Moment hierarchy for the transverse-field Ising ferromagnet on the bond-decorated PtS net, J = (−1, −1), h = 1.5

Spins 1/2 with Pauli matrices X, Y, Z sit on the infinite PtS net with an extra site on every bond. Its 3D cell has twelve sites (A1, A2, B1, B2, C1 to C8), and C3(0,1,0) is C3 shifted by (0,1,0) cells. Each cell's 16 bonds form two symmetry classes:
class 1, J₁ = −1: A1–C1, A1–C2, A1–C3(0,1,0), A1–C7, A2–C4, A2–C5, A2–C6, A2–C8 (making four-arm stars)
class 2, J₂ = −1: B1–C1, B1–C3, B1–C4, B1–C5(−1,0,0), B2–C2(0,0,−1), B2–C6(−1,0,0), B2–C7(0,−1,−1), B2–C8 (making four-arm stars)
H = Σ J ZᵢZⱼ − h Σ Xᵢ counts each bond once, with h = 1.5. Bound the ground-state energy per site, e.

Bounds and proved ranges are rounded outwards (lower ends down, upper ends up). Gaps and percentages come from the printed numbers.

Let z₁, z₂ be the means of ⟨ZZ⟩ over each class and x(A), x(B), x(C) those of ⟨X⟩ over each letter's sites. Then e = −(2/3)z₁ − (2/3)z₂ − 0.25 x(A) − 0.25 x(B) − x(C). Squares give a first bound. Products are symmetrized, so that anticommuting strings cancel, and a string outside H is bounded by ±1.
Call A1 site 0 and C1, C2, C7, C3(0,1,0) sites 1 to 4, with T₁ = Z₀Z₁+Z₀Z₂+Z₀Z₃+Z₀Z₄ and T₂ = X₀. For V = −1.34 + 0.22 T₁ + T₂,
  0 ≤ V² = 1.7956 − 0.5896 T₁ − 2.68 T₂ + 0.0484 T₁² + 0.44 T₁T₂ + T₂².
On average T₁ = 4z₁, T₂ = x(A), T₁² ≤ 16, T₁T₂ = 0 and T₂² = 1, so −2.3584 z₁ − 2.68 x(A) ≥ −3.57.
Call B1 site 0 and C1, C3, C4, C5(−1,0,0) sites 1 to 4, with T₁ = Z₀Z₁+Z₀Z₂+Z₀Z₃+Z₀Z₄ and T₂ = X₀. For V = −1.34 + 0.22 T₁ + T₂,
  0 ≤ V² = 1.7956 − 0.5896 T₁ − 2.68 T₂ + 0.0484 T₁² + 0.44 T₁T₂ + T₂².
On average T₁ = 4z₂, T₂ = x(B), T₁² ≤ 16, T₁T₂ = 0 and T₂² = 1, so −2.3584 z₂ − 2.68 x(B) ≥ −3.57.
Call C1 site 0 and A1, B1 sites 1 to 2, with T₁ = Z₀Z₁, T₂ = Z₀Z₂ and T₃ = X₀. For V = −1.34 + 0.44 T₁ + 0.44 T₂ + T₃,
  0 ≤ V² = 1.7956 − 1.1792 T₁ − 1.1792 T₂ − 2.68 T₃ + 0.1936 T₁² + 0.3872 T₁T₂ + 0.88 T₁T₃ + 0.1936 T₂² + 0.88 T₂T₃ + T₃².
On average T₁ = z₁, T₂ = z₂, T₃ = x(C), T₁² = 1, T₁T₂ ≤ 1, T₁T₃ = 0, T₂² = 1, T₂T₃ = 0 and T₃² = 1, so −1.1792 z₁ − 1.1792 z₂ − 2.68 x(C) ≥ −3.57.
Multiplying by 0.09328, 0.09328 and 25/67 and adding gives e ≥ −1.99811 + R, with the remainder R = −0.00668 z₁ − 0.00668 z₂ − 0.00001 x(A) − 0.00001 x(B) (rounded away from zero). Since z₁ ≤ 1, z₂ ≤ 1, x(A) ≤ 1 and x(B) ≤ 1, R ≥ −0.01338. So e ≥ −2.0115.

Any state bounds e from above. These repeat a unit along the given cell vectors, perhaps with commuting or disjoint gates on top, so that interval arithmetic can evaluate them on the infinite lattice.
optimized unit | repeated by | e ≤
twelve unentangled spins | (1,0,0) (0,1,0) (0,0,1) | −1.7800
twelve spins with 16 commuting gates exp(−iθSᶻSᶻ), one a bond, in local axes | (1,0,0) (0,1,0) (0,0,1) | −1.7944
one 13-site and one 11-site cluster | (1,1,0) (1,−1,0) (0,0,1) | −1.7915
one 15-site and one 9-site cluster joined by five 4-site and one 3-site gate | (1,0,0) (0,2,0) (0,0,1) | −1.7969

The matrix ⟨P†Q⟩ over any list of operators is positive semidefinite in every state. A ground state averaged over symmetries keeps its energy, so entries can be equated under translations and 16 point operations, and many vanish or coincide by spin symmetries and time reversal. Optimizing over the remaining entries, or moments, is a semidefinite program, whose dual certificate is verified in interval arithmetic. Lists are centred on A1, B1 and C1, with 1 included, and reach is the sum of an operator's sites' distances from the centre, in bonds. For example, with A1, C1, C2, C7 as sites 0 to 3, the matrix's real part includes
P \ Q | Z₀ | Z₁ | Z₂ | Z₃ | iY₀
Z₀ | 1 | z₁ | z₁ | z₁ | x(A)
Z₁ | z₁ | 1 | ⟨Z₁Z₂⟩ | ⟨Z₁Z₃⟩ | 0
Z₂ | z₁ | ⟨Z₁Z₂⟩ | 1 | ⟨Z₂Z₃⟩ | 0
Z₃ | z₁ | ⟨Z₁Z₃⟩ | ⟨Z₂Z₃⟩ | 1 | 0
iY₀ | x(A) | 0 | 0 | 0 | 1

rung | operators added (how many at each centre) | moments | e ≥ | relative gap to −1.7969 | uncertified z₁, z₂, x(A), x(B), x(C) | seconds
1 | X, Y, Z to reach 1 (15+15+9); H's own bond strings to reach 1 (4+4+2) | 34 | −1.8899 | 5.2% | 0.64, 0.64, 0.60, 0.60, 0.73 | <0.1
2 | X, Y, Z to reach 2 (27+27+27); H's own bond strings to reach 5 (20+20+14) | 179 | −1.8462 | 2.7% | 0.65, 0.65, 0.58, 0.58, 0.70 | <0.1
3 | other Pauli strings on bonds to reach 1 (32+32+16) | 318 | −1.8209 | 1.3% | 0.62, 0.62, 0.57, 0.57, 0.71 | 0.1
4 | products of spins two steps apart to reach 2 (90+90+63) | 840 | −1.8137 | 0.93% | 0.62, 0.62, 0.56, 0.56, 0.71 | 0.7
5 | three-spin products to reach 2 (162+162+27) | 1103 | −1.8122 | 0.85% | 0.61, 0.61, 0.56, 0.56, 0.71 | 2
6 | X, Y, Z to reach 4 (93+93+96); other Pauli strings on bonds to reach 3 (64+64+64) | 4127 | −1.8028 | 0.33% | 0.63, 0.63, 0.53, 0.53, 0.69 | 18
Three-spin products live on connected triples.

Starting from rung 5's −1.8122, each group of operators is either dropped or extended by one shell, and the extensions' gains were used to choose rung 6:
operators | e ≥ if dropped | next reach (how many) | moments | e ≥ if extended
X, Y, Z | −1.8127 | 3 (63+63+45) | 2105 | −1.8058
H's own bond strings | −1.8129 | 7 (32+32+32) | 1641 | −1.8120
other Pauli strings on bonds | −1.8126 | 3 (64+64+64) | 2047 | −1.8102
products of spins two steps apart | −1.8150 | not run | – | –
three-spin products | −1.8137 | 3 (270+270+189) | 2599 | −1.8094
Dropping products of spins two steps apart costs most, 0.0028 or 18% of that rung's gap. Of the extensions that were run, that of X, Y, Z gains most, 0.0064 or 42% of that rung's gap. Adding other Pauli strings on bonds gained 0.0253 at first, but only 0.0004 of that is lost by dropping them now.

Rung 6 raises the −2.0115 worked out above to −1.8028, with a separate certificate that isn't printed. So −1.8028 ≤ e ≤ −1.7969, which is 0.0169 to 0.0228 below the unentangled state's −1.7800. Quantum Monte Carlo on 1728 sites at temperature 1/10 gives an uncertified −1.7976 ± 0.0004. Minimizing and maximizing a mean under rung 5 and e ≤ −1.7969 bounds it too.
symmetry-averaged mean | rung 6, uncertified | best trial state | proved range
z₁ | 0.633 | 0.647 | 0.456 to 0.750
z₂ | 0.633 | 0.647 | 0.456 to 0.750
x(A) | 0.530 | 0.508 | not run
x(B) | 0.530 | 0.508 | not run
x(C) | 0.693 | 0.681 | 0.585 to 0.821
ZZ on A1–B1 (2 steps) | 0.687 | not run | 0.427 to 0.842
ZZ on A1–C3 (3 steps) | 0.583 | not run | 0.327 to 0.742
ZZ on A1–C4 (3 steps) | 0.582 | not run | 0.344 to 0.738
ZZ on A1–A1(0,1,0) (4 steps) | 0.682 | not run | not run
ZZ on A1–A2 (4 steps) | 0.676 | not run | not run

At other values of h, rung 5 and a state with commuting gates, its repeating unit and angles chosen afresh for each row, give these bounds, beside some of the rung's uncertified means:
h | e ≥ | e ≤ | relative gap | x(A) | x(B) | x(C) | ZZ on A1–B1
0 | −1.3334 | −1.3333 | 0.0075% | 0.00 | 0.00 | 0.00 | 1.00
0.5 | −1.3854 | −1.3852 | 0.014% | 0.13 | 0.13 | 0.25 | 0.98
1 | −1.5421 | −1.5393 | 0.18% | 0.31 | 0.31 | 0.48 | 0.90
2 | −2.1960 | −2.1602 | 1.7% | 0.80 | 0.80 | 0.88 | 0.32
2.5 | −2.6445 | −2.6294 | 0.57% | 0.90 | 0.90 | 0.94 | 0.15
3.5 | −3.5982 | −3.5938 | 0.12% | 0.96 | 0.96 | 0.98 | 0.05